A band-filling lower bound for the Hubbard model on the zigzag ladder at n = 2/5

Spin-½ electrons move on an infinite one-dimensional lattice. The bonds are of two types:
  α (first neighbours): j–(j+1), with t = 1
  β (second neighbours): j–(j+2), with t = 0.8
Each site has four bonds.

  H = −Σ_bonds t T_ij + Σ_sites U d_i,

with T_ij = Σ_σ (c†_iσ c_jσ + h.c.), n_i = n_i↑ + n_i↓ and d_i = n_i↑ n_i↓. Here U = 2. There are n = 2/5 electrons per site, and e is the ground-state energy per site. How well does Pauli's principle for the Hubbard operators bound e?

Bounds are rounded outwards (lower ones down, upper ones up). Gaps and percentages come from the printed numbers.

All sites are equivalent, so a ground state averaged over lattice symmetries and spin rotations has ⟨n_iσ⟩ = 1/5. Split c_σ into ξ_σ = c_σ(1 − n_−σ) and η_σ = c_σ n_−σ. Their mean anticommutators are 4/5 and 1/5, with no cross term. On a site Σ_σ η†η = 2d and ξ†η = 0, so for any μ and λ, H − μN is a quadratic form in (ξ, η). Each level ε of the hopping matrix gives it the block [[ε − μ, ε − λ], [ε − λ, ε − μ + 1]]. Since 0 ≤ A†A ≤ {A, A†} for any sum A of these operators, the matching block of occupations lies between 0 and diag(4/5, 1/5). Its least energy f is the sum of the negative eigenvalues of that diagonal matrix times the form's block. They solve E² − τE + D = 0, with τ the product's trace and D its determinant. With both spins,
  e ≥ 0.4μ + 2 avg f(ε),
where avg is the mean over the levels.

The band is ε = −2 cos k − 1.6 cos 2k. Let w sum the products of t over the walks of j steps from the origin to each site. By j:
    1: 1 on (−1), (1); 0.8 on (−2), (2). Σw² = 3.28.
    2: 3.28 on (0); 1.6 on (−3), (−1), (1), (3); 1 on (−2), (2); 0.64 on (−4), (4). Σw² = 23.8176.
    3: 6.84 on (−1), (1); 6.336 on (−2), (2); 4.8 on (0); 2.92 on (−3), (3); 2.4 on (−4), (4); 1.92 on (−5), (5); 0.512 on (−6), (6). Σw² = 233.37088.
    4: 23.8176 on (0); 18.944 on (−1), (1); 15.744 on (−3), (3); 15.52 on (−2), (2); 10.3184 on (−4), (4); 5.248 on (−5), (5); 3.84 on (−6), (6); 2.048 on (−7), (7); 0.4096 on (−8), (8). Σw² ≈ 2568.8.
    5: 67.088 on (−1), (1); 62.72 on (0); 61.9968 on (−2), (2); 45.192 on (−3), (3); 36.48 on (−4), (4); 28.392 on (−5), (5); 15.8784 on (−6), (6); 8.448 on (−7), (7); 5.12 on (−8), (8); 2.048 on (−9), (9); 0.32768 on (−10), (10). Σw² ≈ 29689.
The moment M_j = avg ε^j is (−1)^j w at the start, and M_2j = Σw². These and longer walks give M_1 = 0, M_2 = 3.28, M_3 = −4.8, M_4 = 23.8176, M_5 = −62.72, M_6 = 233.37088, M_7 = −735.7056 and M_8 ≈ 2568.8. Numbers marked ≈ are rounded from exact fractions, which the later steps use.

A site's |t| add up to 3.6, so x = ε/3.6 lies in [−1, 1], and any polynomial p(x) ≤ f there gives a bound. It suffices that p ≤ 0, p ≤ τ and p² − τp + D ≥ 0, which exact root isolation confirms. The mean of x^j is M_j/3.6^j, shown rounded where it is long.
  μ = −1.8, λ = −2.2: τ = ε + 2, D = 0.032ε + 0.032, p = −1.051x² + 0.532x − 0.068, and −0.72 + 2(−0.068 − 1.051 × 41/162) gives e ≥ −1.3880.
  μ = −2.1, λ = −2.6: τ = ε + 2.3, D = −0.04, p = −0.729x⁴ + 0.557x³ − 0.088x² + 0.011x − 0.019, and −0.84 + 2(−0.019 − 0.088 × 41/162 + 0.557 × (−25/243) − 0.729 × 0.141804) gives e ≥ −1.2440.
  μ = −1.8, λ = −2.3: τ = ε + 2, D = −0.04, p = 1.171x⁶ − 0.057x⁵ − 2.035x⁴ + 0.879x³ + 0.075x² − 0.013x − 0.028, and −0.72 + 2(−0.028 + 0.075 × 41/162 + 0.879 × (−25/243) − 2.035 × 0.141804 − 0.057 × (−0.103727) + 1.171 × 0.107209) gives e ≥ −1.2332.
For the last, with each entry rounded from its exact value:
ε | τ | D | roots | f | p
−3.6 | −1.600 | −0.040 | −1.625, 0.025 | −1.625 | −1.626
−2.7 | −0.700 | −0.040 | −0.753, 0.053 | −0.753 | −0.769
−1.8 | 0.200 | −0.040 | −0.124, 0.324 | −0.124 | −0.220
−0.9 | 1.100 | −0.040 | −0.035, 1.135 | −0.035 | −0.041
0 | 2.000 | −0.040 | −0.020, 2.020 | −0.020 | −0.028
0.9 | 2.900 | −0.040 | −0.014, 2.914 | −0.014 | −0.021
1.8 | 3.800 | −0.040 | −0.010, 3.810 | −0.010 | −0.017
2.7 | 4.700 | −0.040 | −0.008, 4.708 | −0.008 | −0.074
3.6 | 5.600 | −0.040 | −0.007, 5.607 | −0.007 | −0.008

Upper bounds come from trial states. Uncorrelated sites, filled at random so as to minimize just the on-site terms, have energy 0. A Hartree–Fock state with no appreciable local spins and about equal densities on all sites gives e ≤ −1.1527. Matrix-product states of bond dimension 16, 40 and 100 give e ≤ −1.1603, −1.1652 and −1.1661. A gap is the distance from a lower bound to −1.1661, relative to the energy 1.1661 gained over the uncorrelated sites.

Higher degrees use longer walks:
highest degree allowed | μ | λ | lower bound | gap | seconds
2 | −1.8 | −2.2 | −1.3880 | 19% | 0.3
4 | −2.1 | −2.6 | −1.2440 | 6.7% | 0.2
6 | −1.8 | −2.3 | −1.2332 | 5.8% | 0.3
8 | −1.88 | −2.28 | −1.1974 | 2.7% | 0.3
12 | −1.9 | −2.35 | −1.1910 | 2.1% | 0.4
16 | −1.94 | −2.37 | −1.1888 | 1.9% | 0.8
24 | −1.92 | −2.34 | −1.1879 | 1.9% | 1

Bounding the two parts of H separately gives −1.2355 for the free band (at degree 24) and 0 for the on-site term, a gap of 6.0%. The table's last row closes 69% of that. With λ = μ, so that no multiple of ξ†η = 0 is added to H − μ Σ c†c, degree 24 gives −1.2223 in place of −1.1879.

Anderson's bound instead spreads one cell of H − μN over equivalent terms of an operator h on the sites 0 1 2 3 4 5, numbered from 1, and takes its lowest level over all particle numbers. The best weights, at μ = −1.58, round to
  h = −0.15(T_12 + T_56)/2 − 0.35(T_23 + T_45)/2 − 0.5 T_34 − 0.49(T_13 + T_46)/2 − 0.31(T_24 + T_35)/2 + 0.22(d_1 + d_6)/2 + 0.44(d_2 + d_5)/2 + 1.34(d_3 + d_4)/2 + 0.17(n_1 + n_6)/2 + 0.19(n_2 + n_5)/2 + 1.22(n_3 + n_4)/2.
With 0, 1, 2, … electrons the lowest levels are about 0.00, −0.35, −0.637, −0.637, −0.608, −0.40, −0.18, 0.11, 0.42, 1.06, 1.79, 3.34, 5.16. The proved minimum gives e ≥ −0.6375 − 1.58 × 0.4 = −1.2695. A separate certificate, not shown, has less rounded coefficients, and its own minimum over all particle numbers gives −1.2693.
Below, n varies, and new upper bounds are from mean-field states.
n | separate parts | degree 24 | cluster | upper bound
1/4 | −0.8492 | −0.8378 | −0.8775 | −0.8161
2/5 | −1.2355 | −1.1879 | −1.2693 | −1.1661
1/2 | −1.4129 | −1.3270 | −1.4019 | −1.2846
3/4 | −1.5427 | −1.3512 | −1.4166 | −1.2551
1 | −1.4260 | −1.0800 | −1.1001 | −0.9184
The cluster never beats the degree-24 bound here.

Result: −1.1879 ≤ e ≤ −1.1661, a gap of 1.9%. The lower bound comes from band filling at degree 24, by a separate certificate that is not shown. The best mean-field energy found, −1.1527, is too high by 0.0134 to 0.0352.